Density-matrix bounds for chloramine (H₂NCl) as the orbital space grows

The model geometry is Cs, with these bond lengths in Å: N–Cl 1.75; each N–H 1.02. Angles: H1–N–H2 105°, H1–N–Cl 104°. H(M) is the Coulomb Hamiltonian of 10 electrons in the 5 highest filled orbitals of restricted Hartree–Fock/cc-pVDZ and the first M − 5 of their MP2 natural virtual orbitals, with 8 inner orbitals (7 a′, 1 a″) kept full. This finite model is defined by its integrals in double precision, and its lower bounds say nothing about the continuum.

Orbitals (Cs labels; main atomic weights; outer means beyond the valence shells):
1 (a″): σ(N–H); N 2p 58%, H 1s 34%
2 (a′): σ(N–Cl); N 2p 45%, Cl 3p 39%
3 (a′): π(N–Cl); Cl 3p 51%, N 2p 43%
4 (a″): Cl 3p
5 (a′): π*(N–Cl); Cl 3p 59%, N 2p 35%
6 (a′): σ*(N–Cl); N 2p 44%, Cl 3p 40%
7 (a″): σ*(N–H); H 1s 58%, N 2p 35%
8 (a′): outer N p
9 (a″), 10 (a″), 11 (a′): outer Cl d

E(M) is its lowest singlet eigenvalue, in millihartree (mEh) from the Hartree–Fock determinant Φ, at −515.0723 hartree. How tight are the lower bounds at M = 6, 7, 8 and 11, and does a bound for one space hold in the next?

Energy bounds are rounded outwards (lower ones down, upper ones up), and the tabulated MP2, CCSD and CCSD(T) energies towards E. The gaps and percentages that follow come from the printed numbers, and are rounded up where marked ≤.

⟨H⟩ is linear in the one- and two-electron density matrices (the moments), so its minimum under conditions that every state obeys is a lower bound, here certified in interval arithmetic. The minimizing moments are called the optimum. With annihilators a, occupations n = a†a and their total N, ⟨B†B⟩ ≥ 0 for any linear combination B of monomials aa (D), a†a† (Q) or a†a (G). For aaa (T1) or a†aa (T2), the three-electron terms cancel in ⟨B†B + BB†⟩ ≥ 0. The moments are spin-invariant, and obey the sum rules ⟨X(N − 10)⟩ = ⟨XS_z⟩ = 0 for X = 1 or a†a.

The MP2 occupations of orbitals 6 to 11 are 0.032, 0.017, 0.016, 0.011, 0.011, 0.011. Full CI gives the trial states Ψ, which are numerically exact.
M | determinants | totally symmetric singlet functions | distinct moments | E ≤
6 | C(6,5)² = 36 | 13 | 204 | −20.0240
7 | C(7,5)² = 441 | 104 | 353 | −38.6027
8 | C(8,5)² = 3,136 | 606 | 583 | −63.9448
11 | C(11,5)² = 213,444 | 30,592 | 1,957 | −112.09

Lower bounds, each with its gap over the correlation energy −E(M) and its seconds (– was not run):
M | DQ | DQG | DQG+T1 | DQG+T1+T2
6 | −20.0241 (≤ 0.00050%, 0.02) | −20.0241 (≤ 0.00050%, 0.06) | −20.0241 (≤ 0.00050%, 0.1) | −20.0241 (≤ 0.00050%, 0.4)
7 | −98.0 (154%, 0.06) | −39.892 (3.3%, 0.1) | −39.399 (2.1%, 0.2) | −38.6328 (0.078%, 1.6)
8 | −330 (416%, 0.1) | −68.46 (7.1%, 0.3) | −65.822 (2.9%, 0.5) | −64.0765 (0.21%, 4.5)
11 | −1121 (900%, 2.2) | −136.5 (22%, 3.7) | −123.05 (9.8%, 8.5) | –
At M = 6 there are only two holes, for which Q is exact.

At M = 7 (moments are uncertified), the DQG optimum violates T1, for example on orbitals 1 [σ(N–H)], 3 [π(N–Cl)], 4 [Cl 3p], 5 [π*(N–Cl)] and 7 [σ*(N–H)]. Take B₁ = a₇↑a₅↓a₄↑, B₂ = a₇↑a₄↑a₃↓, B₃ = a₇↑a₅↓a₁↑ and B₄ = a₇↑a₃↓a₁↑ (braces are anticommutators).
rounded mean of | Ψ | DQG
{B₁†, B₁} = n₄↑n₅↓n₇↑ + (1−n₄↑)(1−n₅↓)(1−n₇↑) = 1 − n₄↑ − n₅↓ − n₇↑ + n₄↑n₅↓ + n₄↑n₇↑ + n₅↓n₇↑ | 0.00706 | 0.00705
{B₂†, B₂} = n₃↓n₄↑n₇↑ + (1−n₃↓)(1−n₄↑)(1−n₇↑) | 0.00691 | 0.00653
{B₃†, B₃} = n₁↑n₅↓n₇↑ + (1−n₁↑)(1−n₅↓)(1−n₇↑) | 0.00138 | 0.00107
{B₄†, B₄} = n₁↑n₃↓n₇↑ + (1−n₁↑)(1−n₃↓)(1−n₇↑) | 0.00158 | 0.00101
{B₁†, B₂} = −[n₄↑n₇↑ − (1−n₄↑)(1−n₇↑)]a†₅↓a₃↓ = (1 − n₄↑ − n₇↑)a†₅↓a₃↓ | −0.00037 | −0.00078
{B₁†, B₃} = [n₅↓n₇↑ − (1−n₅↓)(1−n₇↑)]a†₄↑a₁↑ = −(1 − n₅↓ − n₇↑)a†₄↑a₁↑ | −0.00204 | −0.00216
{B₁†, B₄} = [n₇↑ + (1−n₇↑)]a†₄↑a†₅↓a₃↓a₁↑ = a†₄↑a†₅↓a₃↓a₁↑ | −0.00004 | −0.00011
{B₂†, B₃} = [n₇↑ + (1−n₇↑)]a†₃↓a†₄↑a₅↓a₁↑ = a†₃↓a†₄↑a₅↓a₁↑ | 0.00002 | 0.00008
{B₂†, B₄} = −[n₃↓n₇↑ − (1−n₃↓)(1−n₇↑)]a†₄↑a₁↑ = (1 − n₃↓ − n₇↑)a†₄↑a₁↑ | 0.00194 | 0.00205
{B₃†, B₄} = [n₁↑n₇↑ − (1−n₁↑)(1−n₇↑)]a†₅↓a₃↓ = −(1 − n₁↑ − n₇↑)a†₅↓a₃↓ | 0.00031 | 0.00058
For B = B₁ + B₂ + 3B₃ − 3B₄, the last column gives ⟨B†B + BB†⟩ = 0.00705 + 0.00653 + 9×0.00107 + 9×0.00101 − 2×0.00078 − 6×0.00216 + 6×0.00011 + 6×0.00008 − 6×0.00205 − 18×0.00058 = −0.00382, against 0.01077 in Ψ. Alone, this 4×4 block gives E ≥ −39.884, closing 0.6% of the gap.

At M = 7, the DQG optimum violates T2, for example on orbitals 1 [σ(N–H)], 4 [Cl 3p], 6 [σ*(N–Cl)] and 7 [σ*(N–H)]. Take B₁ = a†₆↓a₇↑a₄↑ and B₂ = a†₆↓a₇↑a₁↑.
rounded mean of | Ψ | DQG
{B₁†, B₁} = n₄↑(1−n₆↓)n₇↑ + (1−n₄↑)n₆↓(1−n₇↑) = n₆↓ − n₄↑n₆↓ + n₄↑n₇↑ − n₆↓n₇↑ | 0.0067 | 0.0048
{B₂†, B₂} = n₁↑(1−n₆↓)n₇↑ + (1−n₁↑)n₆↓(1−n₇↑) | 0.0016 | 0.0001
{B₁†, B₂} = [(1−n₆↓)n₇↑ − n₆↓(1−n₇↑)]a†₄↑a₁↑ = −(n₆↓ − n₇↑)a†₄↑a₁↑ | −0.0017 | −0.0017
In the last column the cross term's size exceeds the Cauchy–Schwarz limit √(0.0048×0.0001) = 0.0007. For B = B₁ + 2B₂, ⟨B†B + BB†⟩ = 0.0048 + 4×0.0001 − 4×0.0017 = −0.0016, against 0.0063 in Ψ. Alone, this 2×2 block gives E ≥ −39.877, closing 1.2% of the gap.

At M = 8, the DQG optimum violates T1, for example on orbitals 2 [σ(N–Cl)], 3 [π(N–Cl)], 5 [π*(N–Cl)], 6 [σ*(N–Cl)] and 8 [outer N p]. Take B₁ = a₅↑a₃↑a₂↑ and B₂ = a₈↑a₆↑a₃↑.
rounded mean of | Ψ | DQG
{B₁†, B₁} = n₂↑n₃↑n₅↑ + (1−n₂↑)(1−n₃↑)(1−n₅↑) = 1 − n₂↑ − n₃↑ − n₅↑ + n₂↑n₃↑ + n₂↑n₅↑ + n₃↑n₅↑ | 0.9745 | 0.9748
{B₂†, B₂} = n₃↑n₆↑n₈↑ + (1−n₃↑)(1−n₆↑)(1−n₈↑) | 0.0011 | 0.0006
{B₁†, B₂} = −[n₃↑ + (1−n₃↑)]a†₂↑a†₅↑a₈↑a₆↑ = −a†₂↑a†₅↑a₈↑a₆↑ | 0.0269 | 0.0333
In the last column the cross term's size exceeds the Cauchy–Schwarz limit √(0.9748×0.0006) = 0.0242. For B = B₁ − 21B₂, ⟨B†B + BB†⟩ = 0.9748 + 441×0.0006 − 42×0.0333 = −0.1592, against 0.3298 in Ψ. Alone, this 2×2 block gives E ≥ −68.42, closing 0.9% of the gap.

At M = 8, the DQG optimum violates T2, for example on orbitals 1 [σ(N–H)], 4 [Cl 3p], 7 [σ*(N–H)] and 8 [outer N p]. Take B₁ = a†₈↑a₇↑a₄↑ and B₂ = a†₈↑a₇↑a₁↑.
rounded mean of | Ψ | DQG
{B₁†, B₁} = n₄↑n₇↑(1−n₈↑) + (1−n₄↑)(1−n₇↑)n₈↑ = n₈↑ + n₄↑n₇↑ − n₄↑n₈↑ − n₇↑n₈↑ | 0.0080 | 0.0065
{B₂†, B₂} = n₁↑n₇↑(1−n₈↑) + (1−n₁↑)(1−n₇↑)n₈↑ | 0.0021 | −0.0001
{B₁†, B₂} = [n₇↑(1−n₈↑) − (1−n₇↑)n₈↑]a†₄↑a₁↑ = (n₇↑ − n₈↑)a†₄↑a₁↑ | −0.0021 | −0.0025
The last column's −0.0001 for B₂ is already impossible, and the cross term makes it worse. For B = B₁ + 2B₂, ⟨B†B + BB†⟩ = 0.0065 − 4×0.0001 − 4×0.0025 = −0.0039, against 0.0080 in Ψ. Alone, this 2×2 block gives E ≥ −68.36, closing 2.2% of the gap.

The best bounds enclose the fall in E at each step. The last two columns name the first trial state that lies below the smaller space's lower bound.
step | at least | at most | undercuts DQG | undercuts DQ
6 → 7 | −20.0241 − (−38.6027) = 18.5786 | −20.0240 − (−38.6328) = 18.6088 | M = 7 | M = 7
7 → 8 | −38.6328 − (−63.9448) = 25.312 | −38.6027 − (−64.0765) = 25.4738 | M = 8 | M = 11
8 → 11 | −64.0765 − (−112.09) = 48.0135 | −63.9448 − (−123.05) = 59.1052 | M = 11 | none here
So a bound does not carry over: the best one for M = 6, 7 or 8 is provably false in the next space.

Floating-point approximations, and the side of E(M) on which the bounds put them:
M | MP2 | CCSD | CCSD(T)
6 | −13.0 above | −20.0241 undecided | −20.0241 undecided
7 | −28.6 above | −38.421 above | −38.546 above
8 | −55.1 above | −63.51 above | −63.754 above
11 | −98.5 above | −111.30 above | −111.79 above
With all 29 virtual orbitals, MP2 gives −210.3.